The order of the low levels of BeLiHe⁷⁺ (line, R = 0.5 bohr)

Two electrons move in the continuum around fixed nuclei: Li, Be and He lie on a line in that order, with spacing R, where R = 0.5. In atomic units Ĥ = h₁ + h₂ + 1/r₁₂, with h = −∇²/2 − 3/r_Li − 4/r_Be − 2/r_He. Energies omit the nuclear repulsion, 8/0.5 + 12/0.5 + 6/1 = 46. The point group is C∞v, of whose rotations about the z axis only multiples of 45° are used to sort the states. Levels are numbered 1¹Σ⁺, 2¹Σ⁺, … in each sector. How much of their order can be proved?

Bounds are rounded outwards (lower ones down, upper ones up). Gaps come from the printed numbers.

The states of h below −1.99 are counted by the eigenvalues above 1 of its Birman–Schwinger kernel. Expanding that in 1950 Sturmians, with a bound on the rest, shows that eigenvalue number 31 is at most 0.941, so there are only 30: 10×σ + 6×π + 3×δ + φ. Gaussian orbitals |i⟩ approximate those, and 5×σ + 3×π + δ more allow for correlation. Bounds on their residuals prove h ≥ Σ eᵢ|i⟩⟨i| − 1.99(1 − P), where P projects on all 43. These are the main ones used below, with their radius about the centre of charge, their mean inverse distance from each kind of centre (which shows where they sit) and their e:

orbital | √⟨r²⟩ | ⟨1/r_Li⟩ | ⟨1/r_Be⟩ | ⟨1/r_He⟩ | e
1σ | 0.392 | 2.35 | 4.12 | 1.86 | −18.017
2σ | 0.643 | 2.75 | 2.01 | 1.97 | −11.153
1π | 0.804 | 1.38 | 1.61 | 1.25 | −7.709
3σ | 0.955 | 1.30 | 1.91 | 1.67 | −7.313
4σ | 1.1 | 1.30 | 1.11 | 1.26 | −5.270
2π | 1.3 | 1.00 | 0.98 | 1.00 | −4.553
5σ | 1.5 | 1.01 | 0.90 | 0.86 | −4.516
1δ | 1.4 | 0.82 | 0.88 | 0.79 | −4.085
3π | 1.8 | 0.73 | 0.81 | 0.69 | −3.777
6σ | 2.0 | 0.65 | 0.85 | 0.75 | −3.560

Without repulsion a configuration has its bare energy, the sum of its e. A state with an electron outside P is only known to lie above −18.017 − 1.99 = −20.007, a ceiling on every bound from these orbitals. Bazley's projection restores part of the repulsion: by Cauchy–Schwarz, 1/r₁₂ is at least the operator that is (Q r₁₂ Q)⁻¹ on a set Q of configurations and 0 elsewhere, so that replacement lowers every level. Here Q holds all 1849 products, and the true Ĥ in the same space gives upper bounds (54 s). Each gap is relative to the level's distance below the one-electron ion at −18.014.

level | leading configuration (uncertified) | its bare energy | lower | upper | gap
1¹Σ⁺ | (1σ)² 99% | −18.017 − 18.017 = −36.034 | −33.646 | −33.478 | 1.1%
1³Σ⁺ | 1σ 2σ over 99% | −18.017 − 11.153 = −29.170 | −27.742 | −27.719 | 0.24%
2¹Σ⁺ | 1σ 2σ 98% | −18.017 − 11.153 = −29.170 | −27.172 | −27.042 | 1.4%
1³Π | 1σ 1π 99% | −18.017 − 7.709 = −25.726 | −24.432 | −24.408 | 0.38%
1¹Π | 1σ 1π 98% | −18.017 − 7.709 = −25.726 | −24.219 | −24.150 | 1.1%
2³Σ⁺ | 1σ 3σ 99% | −18.017 − 7.313 = −25.330 | −24.167 | −24.147 | 0.33%
3¹Σ⁺ | 1σ 3σ 96% | −18.017 − 7.313 = −25.330 | −23.888 | −23.788 | 1.7%
3³Σ⁺ | 1σ 4σ 98% | −18.017 − 5.270 = −23.287 | −22.274 | −22.249 | 0.59%
4¹Σ⁺ | 1σ 4σ 95% | −18.017 − 5.270 = −23.287 | −22.251 | −22.219 | 0.76%
4³Σ⁺ | 1σ 5σ 98% | −18.017 − 4.516 = −22.533 | −21.755 | −21.735 | 0.54%
5¹Σ⁺ | 1σ 5σ 97% | −18.017 − 4.516 = −22.533 | −21.698 | −21.653 | 1.2%
2³Π | 1σ 2π 98% | −18.017 − 4.553 = −22.570 | −21.671 | −21.645 | 0.72%
2¹Π | 1σ 2π 97% | −18.017 − 4.553 = −22.570 | −21.659 | −21.627 | 0.89%
1³Δ | 1σ 1δ 98% | −18.017 − 4.085 = −22.102 | −21.300 | −21.275 | 0.77%
1¹Δ | 1σ 1δ 97% | −18.017 − 4.085 = −22.102 | −21.294 | −21.266 | 0.86%
3³Π | 1σ 3π 97% | −18.017 − 3.777 = −21.794 | −21.100 | −21.080 | 0.65%
3¹Π | 1σ 3π 94% | −18.017 − 3.777 = −21.794 | −21.046 | −21.006 | 1.3%
5³Σ⁺ | 1σ 6σ 97% | −18.017 − 3.560 = −21.577 | −20.947 | −20.928 | 0.65%

The same calculation puts every other level at −20.903 or above, so exactly 5·1 + 4·2 + 5·3 + 4·6 = 52 states lie lower, counting each level's spin and spatial degeneracy. The proved order is 1¹Σ⁺ < 1³Σ⁺ < 2¹Σ⁺ < 1³Π < {1¹Π, 2³Σ⁺} < 3¹Σ⁺ < {3³Σ⁺, 4¹Σ⁺} < 4³Σ⁺ < {5¹Σ⁺, 2³Π, 2¹Π} < {1³Δ, 1¹Δ} < 3³Π < 3¹Π < 5³Σ⁺, with overlapping enclosures in braces. Repulsion puts 4³Σ⁺ below 2¹Π, although 1σ 5σ starts 0.037 above 1σ 2π.

Separate Temple–Lehmann bounds with correlated Gaussians narrow 1¹Σ⁺ to [−33.4857859, −33.4857349], 1³Σ⁺ to [−27.720613, −27.720402], 2¹Σ⁺ to [−27.05046, −27.04954] and 1³Π to [−24.411900, −24.411153].

Where one configuration makes up at least half of both a triplet and a singlet of the same symmetry, the best of these enclosures test Hund's rule. The means are those of the pure configuration in each spin:

configuration | levels | ⟨r₁₂⟩ | ⟨1/r₁₂⟩ | singlet − triplet | lower level
1σ 2σ | 1³Σ⁺, 2¹Σ⁺ | 0.787, 0.594 | 1.47, 2.23 | [0.669942, 0.671073] | triplet
1σ 1π | 1³Π, 1¹Π | 0.871, 0.779 | 1.35, 1.67 | [0.192153, 0.261900] | triplet
1σ 3σ | 2³Σ⁺, 3¹Σ⁺ | 0.967, 0.930 | 1.22, 1.65 | [0.259, 0.379] | triplet
1σ 4σ | 3³Σ⁺, 4¹Σ⁺ | 1.12, 1.11 | 1.07, 1.15 | [−0.002, 0.055] | undecided
1σ 5σ | 4³Σ⁺, 5¹Σ⁺ | 1.47, 1.46 | 0.818, 0.914 | [0.037, 0.102] | triplet
1σ 2π | 2³Π, 2¹Π | 1.23, 1.22 | 0.960, 0.997 | [−0.014, 0.044] | undecided
1σ 1δ | 1³Δ, 1¹Δ | 1.36, 1.35 | 0.859, 0.875 | [−0.019, 0.034] | undecided
1σ 3π | 3³Π, 3¹Π | 1.71, 1.69 | 0.734, 0.819 | [0.034, 0.094] | triplet